Bottom of the lowest band, from local energies, in a hexagonal lattice with space group P6̄2c

A particle in the infinite continuum has H = −∇² + V, where

V = −0.8 C₁ − 0.2 C₂
C₁ = [sin x − sin y − sin(x − y)] sin z
C₂ = sin(2x − y) − sin(x − 2y) − sin(x + y)

The coordinates are the phases bᵢ·r of the cell's reciprocal basis, so ∇² = ∂x² + ∂x∂y + ∂y² + 0.25∂z², with energies in units of ħ²b₁²/2m. Reciprocal vectors G = (h, j, l) have integer entries, and |G|² = h² + hj + j² + 0.25l². Bound the least energy E₀, which is measured from V's mean.

Bounds are rounded outwards (lower ones down, upper ones up). Percentages come from the printed numbers.

Term by term V ≥ −(0.8×3 + 0.2×3) = −3, and subdividing the cell proves V ≥ v = −2.08. To improve on E₀ ≥ −2.08, write H = (∇ + ∇S)†·(∇ + ∇S) + ε, with S real and periodic. Here ε = V + ∇²S − |∇S|² is the local energy of exp(−S). The first term is nonnegative and annihilates exp(−S), so min ε ≤ E₀ ≤ max ε (Barta).

Build S from C₁ and C₂. Each symmetrized wave C below has −∇²C = tC, so its coefficient in ∇Cᵢ·∇Cⱼ is that in CᵢCⱼ times (tᵢ + tⱼ − t)/2.

wave | t | size at most
C₁ | 1.25 | 3
C₂ | 3 | 3
C₃ = cos x + cos y + cos(x − y) | 1 | 3
C₄ = cos 2z | 1 | 1
C₅ = [cos x + cos y + cos(x − y)] cos 2z | 2 | 3
C₆ = cos(2x − y) + cos(x − 2y) + cos(x + y) | 3 | 3
C₇ = cos 2x + cos 2y + cos(2x − 2y) | 4 | 3
C₈ = [cos(2x − y) + cos(x − 2y) + cos(x + y)] cos 2z | 4 | 3
C₉ = [cos 2x + cos 2y + cos(2x − 2y)] cos 2z | 5 | 3
C₁₀ = [cos(3x − 2y) − cos(3x − y) − cos(2x − 3y) + cos(2x + y) + cos(x − 3y) − cos(x + 2y)] sin z | 7.25 | 6
C₁₁ = cos 3x + cos 3y + cos(3x − 3y) | 9 | 3
C₁₂ = cos(4x − 2y) + cos(2x − 4y) + cos(2x + 2y) | 12 | 3

C₁² = 3/4 − (1/2) C₃ − (3/4) C₄ + (1/2) C₅ + (1/2) C₆ − (1/4) C₇ − (1/2) C₈ + (1/4) C₉, so |∇C₁|² = 15/16 − (3/8) C₃ − (9/16) C₄ + (1/8) C₅ − (1/8) C₆ + (3/16) C₇ + (3/8) C₈ − (5/16) C₉
C₁C₂ = (1/2) C₁₀, so ∇C₁·∇C₂ = −(3/4) C₁₀
C₂² = 3/2 − C₆ + C₁₁ − (1/2) C₁₂, so |∇C₂|² = 9/2 − (3/2) C₆ − (3/2) C₁₁ + (3/2) C₁₂

For S = s₁C₁ + s₂C₂, ε has mean −0.9375 s₁² − 4.5 s₂², and its terms include C₁ times −0.8 − 1.25 s₁ and C₂ times −0.2 − 3 s₂.

The coefficients −0.64 and −1/15 would make ∇²S cancel V. Tuned for a term-by-term estimate, S = −0.26 C₁ − 0.066 C₂ gives
ε = −0.082977 − 0.475 C₁ − 0.002 C₂ + 0.02535 C₃ + 0.038025 C₄ − 0.00845 C₅ + 0.014984 C₆ − 0.012675 C₇ − 0.02535 C₈ + 0.021125 C₉ + 0.02574 C₁₀ + 0.006534 C₁₁ − 0.006534 C₁₂.
The waves add up to at most 1.9865 in size, so E₀ ≥ −2.070.

Tuned for the true minimum, S = −0.39 C₁ − 0.04 C₂ gives
ε = −0.14979375 − 0.3125 C₁ − 0.08 C₂ + 0.0570375 C₃ + 0.08555625 C₄ − 0.0190125 C₅ + 0.0214125 C₆ − 0.02851875 C₇ − 0.0570375 C₈ + 0.04753125 C₉ + 0.0234 C₁₀ + 0.0024 C₁₁ − 0.0024 C₁₂.
At (π, π/2, 3π/2), ε ≈ −0.782, and subdivision proves −0.877 ≤ ε ≤ 0.82 everywhere.

Since min ε is concave in S, it can be maximized numerically, and then proved by subdivision. The listed waves join S in order of their terms' sizes in the last ε above. The shortfall is measured from the upper end of −0.4649 ≤ E₀ ≤ −0.4648, which Ritz's method and a Schur complement give in 547 fully symmetric functions (the ground state is positive, so it has that symmetry).

waves in S | rounded coefficients of C₁, C₂ | E₀ ≥ | relative shortfall | time
C₁ and C₂ | −0.39, −0.040 | −0.877 | 89% | 0.1 s
+ C₃, C₈ | −0.45, −0.037 | −0.726 | 56% | 0.5 s
+ C₄, C₉, C₁₀ | −0.50, −0.042 | −0.600 | 29% | 0.6 s
+ C₅, C₆, C₇, C₁₁, C₁₂ | −0.52, −0.053 | −0.557 | 20% | 0.7 s
+ 12 more from the previous row's ε | −0.55, −0.057 | −0.513 | 10% | 1.1 s

Add one wave to C₁ and C₂ and optimize again, for six of the ten others. C₃ with a rounded coefficient of 0.11 gives E₀ ≥ −0.794 (removing 20% of the shortfall), C₄ with 0.11 gives −0.771 (26%), C₇ with −0.019 gives −0.748 (31%), C₈ with −0.019 gives −0.845 (7.8%) and C₉ with 0.017 gives −0.750 (31%). C₁₀ removes little or nothing.

Second-order perturbation theory gives −0.8²×(3/4)/1.25 − 0.2²×(3/2)/3 ≈ −0.4040, which is provably too high, by about 13% of |E₀|.